¹⁷O in the p1/2–s1/2–d5/2 shell model with a Gaussian force

¹⁷O is modelled as two protons and three neutrons outside an inert ¹²C core, in the finite basis of the orbits 0p1/2, 1s1/2 and 0d5/2 at ε = 0, 3.1 and 3.9 MeV. They interact only through the force v exp(−r₁₂²/(0.6 b)²), for oscillator orbitals of length b, with v = −60, −60, 12 and 12 MeV in triplet-even, singlet-even, triplet-odd and singlet-odd states. Bound the ground-state energy E, the lowest of 743 levels.

Bounds are rounded outwards (lower ones down, upper ones up). Gaps come from the printed numbers.

Diagonal elements of the interaction V, in MeV:
p1/2–p1/2, J = 0, 1: −1.18, −1.47
p1/2–s1/2, J = 0, 1: −1.64, −1.05 (T = 0) and 0.15, −0.45 (T = 1)
p1/2–d5/2, J = 2, 3: −1.72, −1.21 (T = 0) and 0.10, −0.86 (T = 1)
s1/2–s1/2, J = 0, 1: −1.68, −1.68
s1/2–d5/2, J = 2, 3: −0.43, −1.19 (T = 0) and −0.68, 0.09 (T = 1)
d5/2–d5/2, J = 0…5: −1.99, −1.05, −0.47, −0.71, −0.23, −1.36
Between J = 0 pairs in p1/2, s1/2, d5/2, V ≈ [−1.18, −0.46, −1.42; −0.46, −1.68, −0.66; −1.42, −0.66, −1.99].

Average over all determinants of protons (p1/2)², neutrons (p1/2)² (s1/2)¹. Pair counts times means of the unrounded V, isospin 0 then 1, are 3·(−1.4696) + 3·(−1.1788) for p1/2–p1/2 and 1·(−1.1971) + 3·(−0.3015) for p1/2–s1/2. With Σε = 3.1, this centroid gives E ≤ −6.94.

H is the sum over 10 pairs of V + (ε₁ + ε₂)/4, whose lowest eigenvalues, with their (J, T), are at least −2.391 (0⁺, 1), −1.738 (1⁺, 0), −0.870 (0⁻, 0) and −0.750 (2⁻, 0). So E ≥ 10·(−2.391) ≥ −23.91. By Sasaki's bound one pair state holds at most (5 − 1)/2 = 2 pairs, so filling the multiplets gives E ≥ 6·(−2.391) + 4·(−1.738) ≥ −21.30.

Minimizing ⟨H⟩ over two-body density matrices that obey necessary conditions gives a lower bound. Coupled to good angular momentum, the matrix has 30 entries, with ⟨T²⟩ ≥ 3/4. D, Q and G require ⟨O†O⟩ ≥ 0 for O = aa, a†a† and a†a, and T1 and T2 require ⟨O†O + OO†⟩ ≥ 0 for a†a†a† and a†a†a, in blocks labelled by the rank, parity and isospin of O. Where a row's optimum clearly violates a block not yet imposed, one is named.
conditions | blocks, largest size | E ≥ | gap | violated eigenvalue | time
D | 16, 3 | −23.91 | 465% | G(1⁺, 0): −2.2 | 20 ms
DQ | 32, 3 | −22.92 | 436% | G(1⁺, 0): −1.4 | 30 ms
DG | 36, 3 | −9.79 | 54% | T2(1/2⁻, 1/2): −0.040 | 30 ms
DQG | 52, 3 | −9.79 | 54% | T2(1/2⁻, 1/2): −0.040 | 40 ms
+T1 | 75, 8 | −9.79 | 54% | T2(1/2⁻, 1/2): −0.040 | 80 ms
+T2 | 102, 24 | −9.30 | 39% | – | 0.2 s
From above, Hartree–Fock (90 ms) gives −6.94 and diagonalization in the better parity sector (377 states, 30 ms) gives −7.95. So −9.30 ≤ E ≤ −7.95 MeV, with the lower bound from the +T2 row, whose own certificate isn't printed. Gaps to that upper bound are shares of 3.43 MeV, the depth of V's lowest eigenvalue.

In the trial state, the DQG certificate's squares make up its gap of 1.84 MeV (G 92%, D 8%). Of its 20 G blocks, these matter most. Listed, from unrounded values, are the lowest eigenvalue at the DQ optimum, the MeV lost if the block is dropped, its squares' value in the trial state, and the main transitions in its leading square.
block | eigenvalue | loss | value | transitions
(1⁺, 0) | −1.41 | 1.3 | 0.83 | 78% d5/2→d5/2, 22% s1/2→s1/2
(3⁻, 0) | −0.81 | 0.48 | 0.12 | 92% d5/2→p1/2, 8% p1/2→d5/2
(2⁻, 0) | −0.76 | 0.21 | 0.03 | 97% d5/2→p1/2
(1⁻, 0) | −0.89 | 0.17 | 0.11 | 95% s1/2→p1/2, 5% p1/2→s1/2
(0⁻, 0) | −0.84 | 0.049 | 0.03 | 100% s1/2→p1/2
(1⁺, 1) | −0.20 | 0.047 | 0.19 | 72% p1/2→p1/2, 25% d5/2→d5/2
(3⁺, 0) | −0.51 | 0.024 | 0.02 | 98% d5/2→d5/2
(2⁻, 1) | −0.09 | 0.021 | 0.06 | 97% d5/2→p1/2

The orbits' occupations (uncertified), and the number of pairs in the fullest J = 0 isotriplet, with I the total spin:
optimum | p1/2 | s1/2 | d5/2 | pairs | ⟨I²⟩
DQ | 2.34 | 0.75 | 1.90 | 9.43 | −55.8
DQG | 3.59 | 0.46 | 0.96 | 2.93 | 0.0
+T1 | 3.59 | 0.46 | 0.96 | 2.93 | 0.0
+T2 | 3.56 | 0.42 | 1.02 | 2.77 | 0.2
Hartree–Fock | 4.00 | 1.00 | 0 | 3.00 | 0.8
diagonalization | 3.76 | 1.02 | 0.21 | 2.84 | 0.8
The +T2 optimum is still no state, as an odd number of nucleons has ⟨I²⟩ ≥ 3/4.

The lowest level of each of these spins, with the same H, has these two lower bounds and upper bound:
I | DQG | +T2 | E ≤
1/2 | −9.73 | −9.26 | −7.95
3/2 | −9.44 | −8.98 | −3.40
5/2 | −8.89 | −8.38 | −7.73
7/2 | −8.07 | −7.39 | −3.11
9/2 | −6.92 | −5.92 | −3.17
11/2 | −5.26 | −3.98 | −2.58
13/2 | −3.07 | −1.51 | 2.10
These figures can't order I = 3/2 or 5/2 against I = 1/2. Above the I = 1/2 level, I = 9/2 lies at 2.03 to 6.09, I = 7/2 lies at 0.56 to 6.15 and I = 11/2 lies at 3.97 to 6.68 MeV, and I = 13/2 lies above it too.